Lowest level of a polyomino of 15 squares with free, repulsive and attractive walls

· · A B · ·
C D E F · ·
· G H I · ·
J K L M N O

In the union of these 15 unit squares, a particle has the energy ∫|∇ψ|² + ∮αψ², so that ∂ψ/∂n + αψ = 0 on the boundary. Here α = −2 along the bottom of JKLMNO and the left of G; α = 3 along the top of J and the top of CD; and α = 0 (free, or Neumann) on every other wall. Bound the lowest eigenvalue λ, in the continuum, and decide its sign. How does λ respond to a change of one wall?

Bounds are rounded outwards (lower ones down, upper ones up). Gaps come from the printed numbers.

A constant ψ gives λ ≤ (3×3 − 2×7)/15 = −1/3. Along a straight run of squares, the energy per unit probability is at least the lowest level of an interval with the same length and end coefficients.

direction | runs | length | α at the ends | level ≥
along x | AB | 2 | 0, 0 | 0
along x | CDEF | 4 | 0, 0 | 0
along x | GHI | 3 | −2, 0 | −4.0001
along x | JKLMNO | 6 | 0, 0 | 0
along y | AEHL, BFIM | 4 | −2, 0 | −4.0001
along y | C | 1 | 0, 3 | 1.4219
along y | DGK | 3 | −2, 3 | −4.0000
along y | J | 1 | −2, 3 | −3.9390
along y | N, O | 1 | −2, 0 | −4.2657

No square's two runs are cheaper than H's, so slicing gives λ ≥ −8.0002.

From above, try a piecewise bilinear ψ with these corner values:

 ·  ·  0  0  0  ·  ·
 0  0  0  0  0  ·  ·
 0  0  0  0  0  ·  ·
 1  1  1  1  2  3  3
 9  9 10 11 12 13 14

Summed over A to O, ∫|∇ψ|² = (0 + 0 + 0 + 0 + 0 + 0 + 6 + 6 + 16 + 384 + 436 + 544 + 606 + 606 + 664)/6 = 1634/3 and ∫ψ² = (0 + 0 + 0 + 0 + 0 + 0 + 12 + 12 + 28 + 1092 + 1210 + 1462 + 1824 + 2328 + 2782)/36 = 5375/18. The integral of ψ² is 753 where α = −2 and 1 where α = 3. So λ ≤ −138/43 ≤ −3.209.

Hersch's method gives each shared edge its own number p, and adds p∫ψ² over that edge to the energy on one side and −p∫ψ² on the other, which changes nothing in total. Each square then separates into intervals with these Robin coefficients at their ends (α at walls), and λ is at least the lowest square's level. The table gives each interval's two coefficients and its ground state, with rounded constants and coordinates measured within the square, and adds up the exact levels, each rounded down.

square | x ends: ground state | y ends: ground state | level ≥
A | (0, 0.52): cos(0.664x) | (−2.081, 0): cosh(2.14(1−y)) | 0.4411 − 4.5774 = −4.1363
B | (−0.52, 0): cosh(0.790(1−x)) | (−1.788, 0): cosh(1.87(1−y)) | −0.6239 − 3.5129 = −4.1368
C | (0, −2.316): cosh(2.36x) | (0, 3): cos(1.19y) | −5.5595 + 1.4219 = −4.1376
D | (2.316, 1.285): cos(1.63x − 0.96) | (−2.606, 3): sinh(2.60(1−y) + 1.3) | 2.6468 − 6.7808 = −4.1340
E | (−1.285, −0.275): cosh(1.49(1−x) − 0.19) | (−1.42, 2.081): sinh(1.38(1−y) + 0.80) | −2.2196 − 1.9173 = −4.1369
F | (0.275, 0): cos(0.502(1−x)) | (−2.09, 1.788): cosh(2.10(1−y) + 1.3) | 0.2515 − 4.3891 = −4.1376
G | (−2, −0.24): cosh(2.08(1−x) − 0.12) | (−0.635, 2.606): sin(0.436(1−y) + 0.17) | −4.3275 + 0.1898 = −4.1377
H | (0.24, −0.253): cosh(0.272x + 1.4) | (−2.003, 1.42): cosh(2.02(1−y) + 0.88) | −0.0741 − 4.0618 = −4.1359
I | (0.253, 0): cos(0.483(1−x)) | (−2.09, 2.09): exp(−2.09y) | 0.2330 − 4.3681 = −4.1351
J | (0, −0.186): cosh(0.445x) | (−2, 3): sinh(1.98(1−y) + 0.80) | −0.1982 − 3.9390 = −4.1372
K | (0.186, −0.15): sin(0.0895x + 0.45) | (−2, 0.635): cosh(2.04(1−y) + 0.32) | 0.0080 − 4.1457 = −4.1377
L | (0.15, −0.246): cosh(0.370x + 0.43) | (−2, 2.003): sinh(2.00(1−y) + 3.6) | −0.1373 − 3.9998 = −4.1371
M | (0.246, −0.311): cosh(0.380x + 0.77) | (−2, 2.09): sinh(2.00(1−y) + 1.9) | −0.1447 − 3.9935 = −4.1382
N | (0.311, −0.134): cos(0.357x − 0.72) | (−2, 0): cosh(2.07(1−y)) | 0.1277 − 4.2657 = −4.1380
O | (0.134, 0): cos(0.358(1−x)) | (−2, 0): cosh(2.07(1−y)) | 0.1282 − 4.2657 = −4.1375

Hence λ ≥ −4.1382, set by M. Subdividing tightens this. Each row below uses the optimal p on its grid for the lower bound, and Rayleigh–Ritz with piecewise biquadratic functions for the upper one. The best trial state's kinetic energy is 3.58. Graded parts grow as 1:3:5:… from both ends.

parts per side | numbers p | functions | lower | upper | gap/kinetic energy | time
1 | 19 | 83 | −4.1376 | −4.0736 | 1.8% | 10 ms
2 equal | 98 | 285 | −4.1327 | −4.1234 | 0.26% | 20 ms
4 graded | 436 | 1049 | −4.1300 | −4.1278 | 0.061% | 60 ms
8 graded | 1832 | 4017 | −4.12922 | −4.12883 | 0.011% | 0.2 s
16 graded | 7504 | 15713 | −4.129000 | −4.128915 | 0.0024% | 1.0 s

The attraction pulls λ below zero, which the constant trial state is the first to prove.

With a single wall changed, the same two methods give these enclosures of λ, for seven of the twelve walls.

wall | α | lower | upper
left of G | −2 → 0 | −4.125 | −4.124
top of CD | 3 → 0 | −4.130 | −4.128
top of J | 3 → 0 | −4.158 | −4.157
bottom of JKLMNO | −2 → 0 | −0.704 | −0.690
top of AB | 0 → ∞ | −4.130 | −4.128
right of BFI | 0 → ∞ | −4.107 | −4.102
left of A | 0 → ∞ | −4.130 | −4.128